Stability against breakup of t d p π⁻ π⁻

Five point charges move in continuous three-dimensional space, with H = Σ pᵢ²/2mᵢ + Σᵢ<ⱼ qᵢqⱼ/rᵢⱼ and ħ = 1. Particles 1 to 5 are t, d, p, π⁻, π⁻, with charges +1, +1, +1, −1, −1 and masses 26.58, 17.75, 8.88, 1.321, 1.321 in muon masses, so that energies are in muonic hartree. Only Coulomb forces act, and nothing decays. E is the bottom of the spectrum, at zero total momentum, with identical particles symmetric in space. Labels such as 14 name groups of particles. Is there a bound state, and by how much?

All bounds are rounded outwards (lower ones down, upper ones up), with T and the required −V rounded up. Percentages come from the printed numbers and, except the first trial function's, are rounded down.

By the HVZ theorem the continuum starts at the lowest breakup into two fragments. A trial energy proves binding only against lower bounds on those. A fragment with no attraction counts as 0, and a pair with attraction −g/r and ν = 1/mᵢ + 1/mⱼ has −g²/(2ν). Triples are bounded below by a verified local energy (Barta) or by their pairs, and quadruples by a splitting into triples or by H₂'s clamped-nuclei curve. Upper bounds come from Gaussians or from their own breakups. Rounded outwards:
14 (t π⁻), 15: g = 1, ν = 1/26.58 + 1/1.321, energy [−0.62923, −0.62922]
24 (d π⁻), 25: g = 1, ν = 1/17.75 + 1/1.321, energy [−0.61475, −0.61474]
34 (p π⁻), 35: g = 1, ν = 1/8.88 + 1/1.321, energy [−0.57497, −0.57496]
124 (t d π⁻), 125: [−0.69787, −0.69627], at least 10% below its pair 14
134 (t p π⁻), 135: [−0.67049, −0.66836], at least 6.2% below its pair 14
145 (t π⁻ π⁻): [−0.66561, −0.66235], at least 5.2% below its pair 14
234 (d p π⁻), 235: [−0.65855, −0.65654], at least 6.7% below its pair 24
245 (d π⁻ π⁻): [−0.64962, −0.64640], at least 5.1% below its pair 24
345 (p π⁻ π⁻): [−0.60629, −0.60305], at least 4.8% below its pair 34
1234 (t d p π⁻), 1235: [−1.05986, −0.69627]
1245 (t d π⁻ π⁻): [−1.41831, −1.35863]
1345 (t p π⁻ π⁻): [−1.37433, −1.29918]
2345 (d p π⁻ π⁻): [−1.35563, −1.27877]

The breakups, up to symmetry, are:
fragments | their charges | energy
1245 + 3 | 0, +1 | [−1.41831, −1.35863]
1345 + 2 | 0, +1 | [−1.37433, −1.29918]
234 + 15 | +1, 0 | [−1.28778, −1.28576]
134 + 25 | +1, 0 | [−1.28524, −1.28310]
2345 + 1 | 0, +1 | [−1.35563, −1.27877]
124 + 35 | +1, 0 | [−1.27284, −1.27123]
1234 + 5 | +2, −1 | [−1.05986, −0.69627]
145 + 23 | −1, +2 | [−0.66561, −0.66235]
245 + 13 | −1, +2 | [−0.64962, −0.64640]
345 + 12 | −1, +2 | [−0.60629, −0.60305]
123 + 45 | +3, −2 | 0
The threshold is in [−1.41831, −1.35863].

A first trial function is exp(−Σ aᵢⱼrᵢⱼ²), with a₁₄ = a₁₅ = 0.19, a₂₄ = a₂₅ = 0.18, a₃₄ = a₃₅ = 0.0025 and the rest zero. Its kinetic energy is (3/2)Σaν ≈ (3/2)(2 × 0.19 × 0.7946 + 2 × 0.18 × 0.8133 + 2 × 0.0025 × 0.8696) ≈ 0.899. Each ⟨1/r⟩ is √(8/(πΩ)), where Ω is the pair's resistance in a network of conductances aᵢⱼ: Ω₁₂ = 5.409, Ω₁₃ = 202.6, Ω₁₄ = Ω₁₅ = 3.974, Ω₂₃ = 202.8, Ω₂₄ = Ω₂₅ = 4.120, Ω₃₄ = Ω₃₅ = 201.3, Ω₄₅ = 5.369. The potential energy is 0.6861 + 0.1121 − 2 × 0.8005 + 0.1121 − 2 × 0.7862 − 2 × 0.1125 + 0.6887 ≈ −1.799. The total, about −0.900, is 37% short of −1.41831.

Sums of such Gaussians, symmetrized and with every aᵢⱼ locally optimized as a random search adds terms, under a growing cap on their widths, give in ball arithmetic the upper bounds U. Margins are relative, and rounded down.
Gaussians | U | margin below −1.41831 | below −1.35863 (no proof) | seconds
1 | −1.075 | −24.3% | −20.9% | 0.2
4 | −1.282 | −9.62% | −5.65% | 0.7
12 | −1.361 | −4.05% | 0.174% | 2.1
35 | −1.42495 | 0.468% | 4.88% | 4.4
100 | −1.43977 | 1.51% | 5.97% | 11
300 | −1.44308 | 1.74% | 6.21% | 49

U first passes −1.41831 with 35 Gaussians. The system is bound, by at least 0.0247. A separate splitting of H into triples gives E ≥ −2.4283, so the binding energy is at most 1.07.

In the last trial state (⟨1/r⟩ is rounded so as to raise the energy, and ⟨r⟩ is uncertified):
pairs | qᵢqⱼ | ⟨1/r⟩ | ⟨r⟩ | ⟨r⟩ of the pair alone
12 | +1 | 0.62807 | 1.81 | –
13 | +1 | 0.54703 | 2.13 | –
14, 15 | −1 | 0.93838 | 1.58 | 1.19
23 | +1 | 0.52521 | 2.23 | –
24, 25 | −1 | 0.89954 | 1.65 | 1.22
34, 35 | −1 | 0.76938 | 1.92 | 1.30
45 | +1 | 0.62817 | 2.03 | –
Its potential energy is thus V ≤ −2.8861, and its kinetic energy is found to be T ≤ 1.0576/m₁ + 0.94607/m₂ + 0.62362/m₃ + 0.84530/m₄ + 0.84530/m₅. For other masses the same state, best dilated, gives E ≤ −V²/(4T). That proves binding if it's below each breakup whose fragments don't have opposite charges, since a 1/r tail binds any that do. For a fragment of three or more, lighter particles keep the lower bound, and ones f times as heavy at worst multiply it by f. For example:
change | T | E ≤ | those breakups ≥ | verdict
m₁ × 0.8 | 1.4531 | −1.4330 | −1.4184 (1245 + 3) | bound
m₁ × 1.25 | 1.4352 | −1.4509 | −1.7729 (1245 + 3) | undecided
m₂ × 0.8 | 1.4565 | −1.4297 | −1.4184 (1245 + 3) | bound
m₂ × 1.25 | 1.4325 | −1.4536 | −1.7729 (1245 + 3) | undecided
m₃ × 0.8 | 1.4607 | −1.4256 | −1.4184 (1245 + 3) | bound
m₃ × 1.25 | 1.4291 | −1.4571 | −1.7180 (1345 + 2) | undecided
m₄ × 0.8 | 1.6031 | −1.2989 | −1.4184 (1245 + 3) | undecided
m₄ × 1.25 | 1.3152 | −1.5833 | −1.7729 (1245 + 3) | undecided
m₄ and m₅ × 0.8 | 1.7631 | −1.1810 | −1.4184 (1245 + 3) | undecided
m₄ and m₅ × 1.25 | 1.1872 | −1.7540 | −1.7729 (1245 + 3) | undecided
At the original masses it's enough that −V ≥ 2.8615 > √(4 × 1.4432 × 1.41831). The repulsions add up to at most 2.329 and can only raise thresholds, so they could all be 1.0% stronger.